25 spin-polarized electrons in a two-dimensional parabolic dot

N = 25 spin-polarized electrons have H = Σ½(pᵢ² + rᵢ²) + ΣV(rᵢⱼ) on ℝ², in oscillator units, with V = 10/r for each of 300 pair distances r. The ratio of the oscillator length to the effective Bohr radius is thus 10. E is the ground-state energy.

Bounds are rounded outwards (lower ones down, upper ones up), and the constants in the tangent and Onsager bounds in the safe direction; a tiny safety margin can shift even round values. Gaps come from the printed numbers.

Filling shells gives 1 × 1 + 2 × 2 + 3 × 3 + 4 × 4 + 5 × 5 + 6 × 6 + 4 × 7 = 119 for V = 0, of which 118 is internal. Keeping fractions x of the internal kinetic energy and y of the trap leaves 118√(xy).

Tangent: convexity in r² gives 1/r ≥ 3/(2 × 6.4) − r²/(2 × 6.4³). Over 300 pairs that uses 25 × 10/6.4³ ≤ 0.95368 of the trap, so E ≥ 1 + 118√0.04632 + 4500/6.4, at least 729.52.

Pairs: give them 0.5 of the kinetic energy and 0.97 of the trap, as 1p²/25 + 0.97r²/50 + 10/r each. Its levels are certified to be at least 2.4062 in odd states. So E ≥ 1 + 118√(0.5 × 0.03) + 300 × 2.4062 ≥ 737.31. Giving them everything, as Hall and Post do, yields 736.68.

Onsager: centre a countercharge 25 on the centre of mass, ρ = 0, with surface density ∝ √(8.5² − ρ²). In the plane its potential is at least 18.75π(1 − ρ²/144.5)/8.5, and its self-energy is 187.5π/8.5. Spreading each electron on a sphere of radius 8.5/√75 costs at most √75/8.5. As field energy is positive, ΣV + 0.959168 × ½Σρᵢ² ≥ 10 × (103.9497 − 25.4714) up to rounding, so E ≥ 1 + 118√0.040832 + 784.7830, at least 809.62.

From above, average the C(7, 4) determinants of least quanta at internal frequency Ω. By relative quanta q, with 1/r in units of √(πΩ/2):
q | pairs | ⟨1/r⟩ | product
1 | 2605/32 | 1/2 | 40.703
3 | 11255/128 | 3/8 | 32.974
5 | 2175/32 | 5/16 | 21.240
7 | 2625/64 | 35/128 | 11.215
9 | 285/16 | 63/256 | 4.384
11 | 495/128 | 231/1024 | 0.872
The sum is 111.388, so the energy is 1 + 59(Ω + 1/Ω) + 1396.042√Ω, and Ω = 0.19 gives E ≤ 931.26.

Relative to the shift 931.26 − 119, the gaps are 25% for the tangent, 24% for pairs and 15% for Onsager, so 809.62 ≤ E ≤ 931.26.

For other N:
N | free | tangent point | tangent bound | radius | Onsager | Ω | upper
12 | 40 | 5.05 | 207.22 | 6.75 | 207.00 | 0.23 | 256.11
24 | 112 | 6.35 | 680.75 | 8.4 | 751.75 | 0.19 | 867.45
26 | 126 | 6.5 | 779.84 | 8.65 | 869.26 | 0.19 | 996.81
50 | 335 | 8.05 | 2351.66 | 10.7 | 2797.14 | 0.16 | 3078.56